Sharing out the kinetic energy in LiH₅⁷⁺ as a piece of the body-centred cubic lattice

Nuclei 1–6, of charges 1, 1, 1, 1, 3, 1, are fixed at (0,1,1), (1,0,2), (2,1,1), (3,0,0), (3,0,2) and (3,2,2), in units of 0.6/√3. An electron in ℝ³, at distances r₁, …, r₆ from them, has H = −½Δ − 1/r₁ − 1/r₂ − 1/r₃ − 1/r₄ − 3/r₅ − 1/r₆ in atomic units. How well do fragments of fewer than 6 nuclei bound its ground energy E from below?

Bounds are rounded outwards (lower ones down, upper ones up). Gaps, and the percentages of them closed, come from the printed bounds.

The point group Cs makes the sites within {4,6} equivalent. The distances are
site | to 1 | to 2 | to 3 | to 4 | to 5 | to 6
1 | 0 | 0.6 | 0.693 | 1.15 | 1.15 | 1.15
2 | 0.6 | 0 | 0.6 | 0.980 | 0.693 | 0.980
3 | 0.693 | 0.6 | 0 | 0.6 | 0.6 | 0.6
4 | 1.15 | 0.980 | 0.6 | 0 | 0.693 | 0.980
5 | 1.15 | 0.693 | 0.6 | 0.693 | 0 | 0.693

If H is an average of Hamiltonians with charges on fewer sites, E is at least the average of their ground energies, since H's ground state is a trial state for each of these fragments. If each fragment's weight is shared among its images under Cs, it's enough to match the total charges 1 on {1}, 1 on {2}, 1 on {3}, 2 on {4,6} and 3 on {5}. Single atoms do best with charge 8 each and the weights 1/8, 1/8, 1/8, 1/4 and 3/8, which gives E ≥ −32. For more sites, a search with linear programs picks weights, and charges in steps of 0.5. Beyond pairs it skips some sets of sites, favouring the most spread out. Pairs are certified in spheroidal coordinates, larger fragments by Birman–Schwinger.

With nearest-neighbour pairs:
−½Δ − 6/r₁ − 6/r₂ (sites 0.6 apart) ≥ −30.08, weight 1/6
−½Δ − 1/r₃ − 6/r₄ (sites 0.6 apart) ≥ −19.68, weight 1/3
−½Δ − 1/r₃ − 6/r₅ (sites 0.6 apart) ≥ −19.68, weight 1/6
−½Δ − 1.5/r₃ − 6/r₅ ≥ −20.53, weight 1/3
The charges add up: (1/6)(6) = 1 on {1}; (1/6)(6) = 1 on {2}; (1/3)(1) + (1/6)(1) + (1/3)(1.5) = 1 on {3}; (1/3)(6) = 2 on {4,6}; (1/6)(6) + (1/3)(6) = 3 on {5}. So E ≥ −(1/6)(30.08) − (1/3)(19.68) − (1/6)(19.68) − (1/3)(20.53) ≥ −21.70.

With all pairs:
−½Δ − 4/r₁ − 4/r₅ (sites 1.15 apart) ≥ −12.00, weight 1/4
−½Δ − 4/r₂ − 4/r₄ (sites 0.980 apart) ≥ −12.86, weight 1/4
−½Δ − 4/r₃ − 4/r₅ (sites 0.6 apart) ≥ −16.22, weight 1/4
−½Δ − 4/r₄ − 4/r₅ (sites 0.693 apart) ≥ −15.14, weight 1/4
The charges add up: (1/4)(4) = 1 on {1}; (1/4)(4) = 1 on {2}; (1/4)(4) = 1 on {3}; (1/4)(4) + (1/4)(4) = 2 on {4,6}; (1/4)(4) + (1/4)(4) + (1/4)(4) = 3 on {5}. So E ≥ −(1/4)(12.00) − (1/4)(12.86) − (1/4)(16.22) − (1/4)(15.14) ≥ −14.06.

With triples:
−½Δ − 2/r₁ − 2/r₃ − 3/r₅ (sites 0.693, 1.15, 0.6 apart) ≥ −10.22, weight 1/2
−½Δ − 3/r₂ − 3/r₄ − 3/r₅ (sites 0.980, 0.693, 0.693 apart) ≥ −14.14, weight 1/3
−½Δ − 3/r₄ − 3/r₅ − 3/r₆ (sites 0.693, 0.980, 0.693 apart) ≥ −14.14, weight 1/6
The charges add up: (1/2)(2) = 1 on {1}; (1/3)(3) = 1 on {2}; (1/2)(2) = 1 on {3}; (1/3)(3) + (1/6)(6) = 2 on {4,6}; (1/2)(3) + (1/3)(3) + (1/6)(3) = 3 on {5}. So E ≥ −(1/2)(10.22) − (1/3)(14.14) − (1/6)(14.14) ≥ −12.18.

With quadruples:
−½Δ − 1.5/r₁ − 1.5/r₃ − 0.5/r₄ − 3/r₅ (sites 0.693, 1.15, 1.15, 0.6, 0.6, 0.693 apart) ≥ −9.33, weight 1/5
−½Δ − 1.5/r₁ − 2/r₃ − 0.5/r₄ − 3/r₅ ≥ −10.41, weight 1/5
−½Δ − 2/r₁ − 1.5/r₃ − 1/r₄ − 3/r₅ ≥ −10.67, weight 1/5
−½Δ − 2.5/r₂ − 2/r₄ − 3/r₅ − 2/r₆ (sites 0.980, 0.693, 0.980, 0.693, 0.980, 0.693 apart) ≥ −14.29, weight 2/5
The charges add up: (1/5)(1.5) + (1/5)(1.5) + (1/5)(2) = 1 on {1}; (2/5)(2.5) = 1 on {2}; (1/5)(1.5) + (1/5)(2) + (1/5)(1.5) = 1 on {3}; (1/5)(0.5) + (1/5)(0.5) + (1/5)(1) + (2/5)(4) = 2 on {4,6}; (1/5)(3) + (1/5)(3) + (1/5)(3) + (2/5)(3) = 3 on {5}. So E ≥ −(1/5)(9.33) − (1/5)(10.41) − (1/5)(10.67) − (2/5)(14.29) ≥ −11.80.

All 6 nuclei together, with 10 Sturmian shells each, give −11.655 ≤ E ≤ −11.621 in 1.9 s. Gaps are measured from −11.621.
fragments | site sets tried | lower | gap/(−E) | previous gap closed | added time
atoms | 5 | −32 | 175% | – | –
nearest-neighbour pairs | 4 | −21.70 | 87% | 51% | 0.6 s
all pairs | 11 | −14.06 | 21% | 76% | 0.5 s
triples | 9 | −12.18 | 4.8% | 77% | 18 s
quadruples | 7 | −11.80 | 1.5% | 68% | 24 s

By weight, the chosen pairs are 0.856 apart, against 0.811 over all 15 pairs. Searching again without one pair and its equivalents takes −14.06 to −14.63 for {1,5}, −14.60 for {3,5}, −14.06 for {2,4} and −14.06 for {4,5}. The pair bound lets each fragment choose its own state, with these uncertified moments:
state | ⟨−½Δ⟩ | ⟨1/r⟩ at 1 | ⟨1/r⟩ at 2 | ⟨1/r⟩ at 3 | ⟨1/r⟩ at 4,6 | ⟨1/r⟩ at 5
{1,5}, charges 4, 4 | 7.00 | 2.37 | – | – | – | 2.37
{2,4}, charges 4, 4 | 7.03 | – | 2.49 | – | 2.49 | –
{3,5}, charges 4, 4 | 8.56 | – | – | 3.10 | – | 3.10
{4,5}, charges 4, 4 | 7.89 | – | – | – | 2.88 | 2.88
all 6 | 5.0 | 1.03 | 1.61 | 2.01 | 1.54 | 2.97
On average they pay 7.62 of kinetic energy for 21.7 of attraction, where the real state pays 5.0 for 16.6.